Ground-state bootstrap of a loop of three Josephson junctions

Superconducting islands 1 and 2 and the ground, 0, are joined by the junctions 1–0, 1–2 (flux phase π/2) and 2–0. A junction of the default area, 1, has capacitance C and Josephson energy 0.5, in units of e²/2C. A further capacitance C joins 1–2. H = 4nᵀc⁻¹n + V, where c is the capacitance matrix in units of C, nⱼ = −i ∂/∂φⱼ counts Cooper pairs, with no cut-off, and
  V = −0.5 cos φ₁ − 0.5 cos φ₂ + 0.5 sin(φ₁ − φ₂).
Bound the ground energy E₀ on both sides.

Bounds, including derived ones, are rounded outwards (lower ones down, upper ones up). Gaps and growth factors come from the printed numbers, and keep two significant digits.

Here c = [3, −2; −2, 3], so the charging energy is 2.4n₁² + 3.2n₁n₂ + 2.4n₂². The ground state is invariant under (φ₁, φ₂) → (−φ₂, −φ₁). For an angle θ, write i[H, θ] = 2κm with [θ, m] = i, and V′ = i[m, V]. The stationarity of m sin tθ is the recursion 2κt⟨m cos tθ m⟩ = ⟨V′ sin tθ⟩ − ½κt³⟨cos tθ⟩. For instance, at t = 1:
  θ = φ₁: κ = 2.4, m = (3n₁ + 2n₂)/3, V′ = (3 sin φ₁ + 2 sin φ₂ + cos(φ₁ − φ₂))/6
    ⟨m cos θ m⟩ = (15 − 72⟨cos φ₁⟩ + 5⟨sin φ₂⟩ − 15⟨cos 2φ₁⟩ − 10⟨cos(φ₁ + φ₂)⟩ + 10⟨cos(φ₁ − φ₂)⟩ + 5⟨sin(2φ₁ − φ₂)⟩)/288
  θ = φ₁ − φ₂: κ = 1.6, m = 0.5n₁ − 0.5n₂, V′ = 0.25 sin φ₁ − 0.25 sin φ₂ + 0.5 cos(φ₁ − φ₂)
    ⟨m cos θ m⟩ = (5⟨cos φ₁⟩ + 5⟨cos φ₂⟩ − 32⟨cos(φ₁ − φ₂)⟩ − 5⟨cos(2φ₁ − φ₂)⟩ − 5⟨cos(φ₁ − 2φ₂)⟩ + 10⟨sin(2φ₁ − 2φ₂)⟩)/128

For a real periodic F, H is the local energy ε = (H exp F)/exp F plus a positive form in the operators ∂ⱼ − ∂ⱼF. Take
  F = 0.17 cos φ₁ + 0.17 cos φ₂ − 0.23 sin(φ₁ − φ₂)
  ∂₁F = −0.17 sin φ₁ − 0.23 cos(φ₁ − φ₂)
  ∂₂F = −0.17 sin φ₂ + 0.23 cos(φ₁ − φ₂)
  ε = −0.11168 − 0.092 cos φ₁ + 0.03128 sin φ₁ − 0.092 cos φ₂ − 0.03128 sin φ₂ + 0.03468 cos 2φ₁ + 0.04624 cos(φ₁ + φ₂) − 0.04624 cos(φ₁ − φ₂) + 0.132 sin(φ₁ − φ₂) + 0.03468 cos 2φ₂ − 0.03128 sin(2φ₁ − φ₂) − 0.03128 sin(φ₁ − 2φ₂) − 0.04232 cos(2φ₁ − 2φ₂)
A sum of squares proves ε ≥ −0.38, so E₀ ≥ −0.38.

At level L, an operator O combines products of up to L of V's exponentials, and of up to L − 1 with one nⱼ. Every state has ⟨O†O⟩ ≥ 0, and the ground state is stationary and has ⟨O†[H, O]⟩ ≥ 0 too. The least and greatest ⟨H⟩ that they allow bound E₀, by exactly checked semidefinite duals. The gap is from the lower bound to the best trial energy, relative to the energy gained from V, −E₀ ≈ 0.180.

L | operators | lower, from ⟨O†O⟩ alone | lower | upper | gap | seconds
1 | 9 | −0.302 | −0.207 | none | 0.15 | 0.05
2 | 33 | −0.1828 | −0.179906 | 0.628 | 3.0×10⁻⁴ | 0.5
3 | 75 | −0.179882 | −0.179851425 | 0.513 | 1.1×10⁻⁸ | 5

Trial states give E₀ ≤ −0.106 (a product state) and E₀ ≤ −0.179851423 (all |nⱼ| ≤ 15). The bootstrap's upper bound can't pass about 0.16, the ground energy with n shifted by (0, 0.5), whose commutators are the same. With constraints left out at level 2:

restriction | lower | distance from the best trial energy grows by
no exponential multiplies an nⱼ | −0.1834 | ×65
only multiples of one term's angle | −0.18016 | ×5.7
⟨O†[H, O]⟩ ≥ 0 only at level 1, stationarity kept | −0.1820 | ×39
no product of two exponentials | −0.1853 | ×100
no new operator uses φ₁ − φ₂ | −0.1879 | ×150

The constraints bound other means too. The last two columns are uncertified.

mean of | certified at level 2, with ⟨H⟩ ≤ the trial energy | an optimum of ⟨O†O⟩ ≥ 0 at level 1 | product state
cos φ₁ | [0.2070, 0.2101] | 0.32 | 0.21
sin(φ₁ − φ₂) | [−0.2962, −0.2907] | −0.41 | −0.017
n₁² | [0.0655, 0.0676] | 0.082 | 0.023
n₁n₂ | [−0.0459, −0.0441] | −0.054 | 0 within 10⁻⁴
cos(φ₁ − φ₂) | [0.0728, 0.0761] | 0.16 | 0.042

O = cos φ₁ + 0.9 sin φ₁ − cos φ₂ + 0.9 sin φ₂ has zero mean, ⟨O[H, O]⟩ ≤ 5.312 and ⟨O²⟩ ≥ 2.241, so E₁ − E₀ ≤ 2.371 (diagonalization gives 1.616). With a flux phase of 0 on junction 1–2 instead, level 2 and a trial state put E₀ in [−0.21595, −0.21585], lower by at least 0.0359. With a flux phase of π on junction 1–2 instead, level 2 and a trial state put E₀ in [−0.14170, −0.14167], higher by at least 0.0381. Second-order perturbation theory gives −0.18229, which is provably too low.